Ground state of a quantum graph with one independent loop and four Dirichlet ends

The wires are AB, BC, BE, DJ, EF, FG, GI, GJ, DO, FO, JO of length 1; AD, EH, IK, IL, AO of length 3. On each, the Hamiltonian is −d²/dx². At an end marked O, ψ = 0. At the vertices A to L, ψ is continuous and its outgoing slopes add up to zero. Bound the lowest level λ₁.

Bounds are rounded outwards (lower ones down, upper ones up), and the tabulated energies are rounded up. Gaps come from the printed bounds.

The total length is 26, and cutting BC, EH, GI, IK or IL would isolate a part from O, so rearrangement onto an interval with one free end gives λ₁ ≥ π²/2704 ≥ 0.00365.

The torsion function w solves −w″ = 1. Its vertex values, named after the vertices, obey Σ(own − neighbour's)/ℓ = Σℓ/2, summed over a vertex's wires, of lengths ℓ:

10A − 6B − 2D = 21
−2A + 6B − 2C − 2E = 3
−2B + 2C = 1
−2A + 14D − 6J = 15
−6B + 14E − 6F − 2H = 15
−2E + 6F − 2G = 3
−2F + 6G − 2I − 2J = 3
−2E + 2H = 9
−6G + 10I − 2K − 2L = 21
−2D − 2G + 6J = 3
−2I + 2K = 9
−2I + 2L = 9

So (A, B, C, D, E, F, G, H, I, J, K, L) = (4119, 4853, 5046, 1983, 4815, 3233, 4305, 6552, 6814, 2289, 8551, 8551)/386.

wire | ℓ | w, with x from the first end | maximum | ∫w | ∫w²
AB | 1 | 4119/386 + 927x/386 − x²/2 | 12.57 at B | 11.705 | 137.31
AD | 3 | 4119/386 − 133x/386 − x²/2 | 10.67 at A | 25.962 | 232.68
BC | 1 | 4853/386 + x − x²/2 | 13.07 at C | 12.906 | 166.58
BE | 1 | 4853/386 + 155x/386 − x²/2 | 12.65 at x = 155/386 | 12.607 | 158.93
DJ | 1 | 1983/386 + 499x/386 − x²/2 | 5.930 at J | 5.617 | 31.60
EF | 1 | 4815/386 − 1389x/386 − x²/2 | 12.47 at E | 10.508 | 111.82
EH | 3 | 4815/386 + 3x − x²/2 | 16.97 at H | 46.422 | 723.74
FG | 1 | 3233/386 + 1265x/386 − x²/2 | 11.15 at G | 9.848 | 97.62
GI | 1 | 4305/386 + 7x − x²/2 | 17.65 at I | 14.486 | 213.37
GJ | 1 | 4305/386 − 1823x/386 − x²/2 | 11.15 at G | 8.625 | 76.66
IK | 3 | 3407/193 + 3x − x²/2 | 22.15 at K | 61.959 | 1285.02
IL | 3 | 3407/193 + 3x − x²/2 | 22.15 at L | 61.959 | 1285.02
AO | 3 | 4119/386 − 397x/193 − x²/2 | 10.67 at A | 18.256 | 139.90
DO | 1 | 1983/386 − 895x/193 − x²/2 | 5.137 at D | 2.652 | 9.23
FO | 1 | 3233/386 − 1520x/193 − x²/2 | 8.376 at F | 4.271 | 24.09
JO | 1 | 2289/386 − 1048x/193 − x²/2 | 5.930 at J | 3.048 | 12.22

For a positive function, the least value of −w″/w is a lower bound (Barta), so λ₁ ≥ 1/max w ≥ 0.04514. As a trial state, w gives λ₁ ≤ ∫w/∫w² ≈ 310.83/4705.8, at most 0.06606.

Grounding one more vertex (ψ = 0 there) gives a lowest level of at most λ₂. The new torsion function peaks at 20.36 for A, 19.71 for B, 20.69 for C, 20.53 for D, 317/17 for E, 16.84 for F, 12.73 for G, 20.80 for H, 13.83 for I, 18.24 for J, 15.46 for K and 15.46 for L. With G grounded it has A = 927/113, B = 2083/226, C = 1098/113, D = 324/113, E = 930/113, F = 733/226, H = 2877/226, I = 13/2, J = 329/226, K = 11, L = 11 and peaks at H, so Barta gives λ₂ ≥ 0.0785.

The energy of w is 310.83/4705.8 ≈ 0.066053, and its variance is 26/4705.8 − 0.066053² ≈ 0.0011621. Temple's bound is 0.066053 − 0.0011621/(0.0785 − 0.066053), which leaves nothing. Each further step solves −v″ = w and replaces w by v. The table gives its energy and variance, and Temple's bound both with λ₂ ≥ 0.0785 and with λ₂ ≥ 0.111, which an exact count of levels proves.

step | upper | variance | lower, with 0.0785 | with 0.111 | smaller gap/upper | time so far
1 | 0.066053 | 0.0011621 | no bound | 0.04019 | 39% | <1 ms
2 | 0.06139 | 8.25×10⁻⁵ | 0.05656 | 0.05972 | 2.7% | 2 ms
3 | 0.060386 | 2.06×10⁻⁵ | 0.05924 | 0.05997 | 0.69% | 4 ms
4 | 0.06011 | 5.8×10⁻⁶ | 0.05979 | 0.05999 | 0.20% | 7 ms

With the bound on λ₂ at 1.85 times the last energy, this converges slowly. On a wire of length ℓ, a solution of energy k² is fixed by its end values, which allows an exact count. The number of levels below k² is Σ⌊kℓ/π⌋ plus the number of negative Gaussian pivots of the vertex matrix with diagonal Σ cot kℓ and off-diagonals −1/sin kℓ.

Here every kℓ is below π, so only the pivots count.

k | pivots, A to L | count
0.2449 | 6.22, 9.27, 2.17, 8.56, 5.64, 8.99, 10.1, 0.555, 4.46, 7.19, 0.554, 0.00050 | 0
0.245 | 6.21, 9.26, 2.16, 8.55, 5.64, 8.98, 10.1, 0.555, 4.46, 7.18, 0.553, −0.00078 | 1

The count alone gives 0.059976 ≤ λ₁ ≤ 0.060025. The iteration's best lower bound is sharper, so in all 0.05999 ≤ λ₁ ≤ 0.060025.